Quantum Max Cut on a graph with 6 vertices and 11 edges

On 6 qubits, hᵢⱼ = (1 − SWAPᵢⱼ)/2 projects on a singlet. Bound the top eigenvalue λ of Σ hᵢⱼ over the 11 edges 1–2, 1–5, 2–3, 2–4, 2–6, 3–4, 3–5, 3–6, 4–5, 4–6, 5–6.

Bounds are rounded outwards (lower ones down, upper ones up). Percentages come from the printed bounds, and the share of λ that the matching achieves is rounded down.

Any state's score bounds λ from below. A maximum cut, {1,3,4,6} | {2,5}, misses 3–4, 3–6, 4–6, and scores 8/2 as a product state. Singlets on the matching 1–5, 2–6, 3–4 leave 1/4 on the other edges, and score 3 + 8/4 = 5.

From above, a star of d edges has Σh ≤ (d+1)/2, so the positive parts of 2⟨h⟩ − 1 form a fractional matching. Its dual, yᵢ + yⱼ ≥ 1 with y = 1/2 on every vertex, gives λ ≤ (11 + 3)/2 = 7.

Squares of Hermitian operators are nonnegative, and expand by h² = h and {hᵢⱼ, hᵢₖ} = (hᵢⱼ + hᵢₖ − hⱼₖ)/2. Images are under the 12 symmetries generated by (4 6), (3 4) and (2 5).
  (3 − 2(h₁₂ + h₁₅))² = 9 − 6(h₁₂ + h₁₅) − 2h₂₅, weight 89
  (8 − 3h₁₂ − 4(h₂₃ + h₂₄ + h₂₆))² = 64 − 21h₁₂ − 26(h₂₃ + h₂₄ + h₂₆) − 6(h₁₃ + h₁₄ + h₁₆) − 8(h₃₄ + h₃₆ + h₄₆), weight 19, 2 images
  (10 − 5(h₂₃ + h₃₅) − 6(h₃₄ + h₃₆))² = 100 − 32.5(h₂₃ + h₃₅) − 36(h₃₄ + h₃₆) − 15(h₂₄ + h₂₆ + h₄₅ + h₅₆) − 12.5h₂₅ − 18h₄₆, weight 7, 3 images
The weighted sum is ≥ 0, with constant 89×9 + 2×19×64 + 3×7×100 = 5333. Dropping non-edges, each coefficient of −h should reach 932:
  1–2, 1–5: 89×6 + 19×21 = 933
  2–3, 2–4, 2–6, 3–5, 4–5, 5–6: 19×26 + 7×32.5 + 2×7×15 = 931.5, short by 0.5 each
  3–4, 3–6, 4–6: 2×19×8 + 2×7×36 + 7×18 = 934
Since h ≤ 1, λ ≤ (5333 + 3)/932 < 5.7254.

Diagonalization certifies 5.49999 ≤ λ ≤ 5.50001. Measured from the lower end, the stars are 27% off and these squares 4.1%. At level k of a hierarchy, a semidefinite program finds the best sum of squares of degree-k polynomials in Paulis or swaps:
  Pauli level 1 (5 moments): λ ≤ 6.8751, 25% off
  swap level 1 (13 moments): λ ≤ 5.50001, <0.001% off
  Pauli level 2 (13 moments): λ ≤ 5.50001, <0.001% off
  swap level 2 (16 moments): λ ≤ 5.50001, <0.001% off

Total spin 3 scores 0. For each lower total spin S, the top eigenvalue, and its bound from swap level 1 with ⟨hS²⟩ = S(S+1)⟨h⟩ imposed:
  S = 2, irrep [5,1], dimension 6 − 1 = 5: 3; bound 3.001
  S = 1, irrep [4,2], dimension 15 − 6 = 9: 5; bound 5.001
  S = 0, irrep [3,3], dimension 20 − 15 = 5: 5.5; bound 5.501
Only S = 0 has a bound reaching λ.

By the printed squares alone, the matching achieves 5/5.7254 ≥ 87.3% of λ.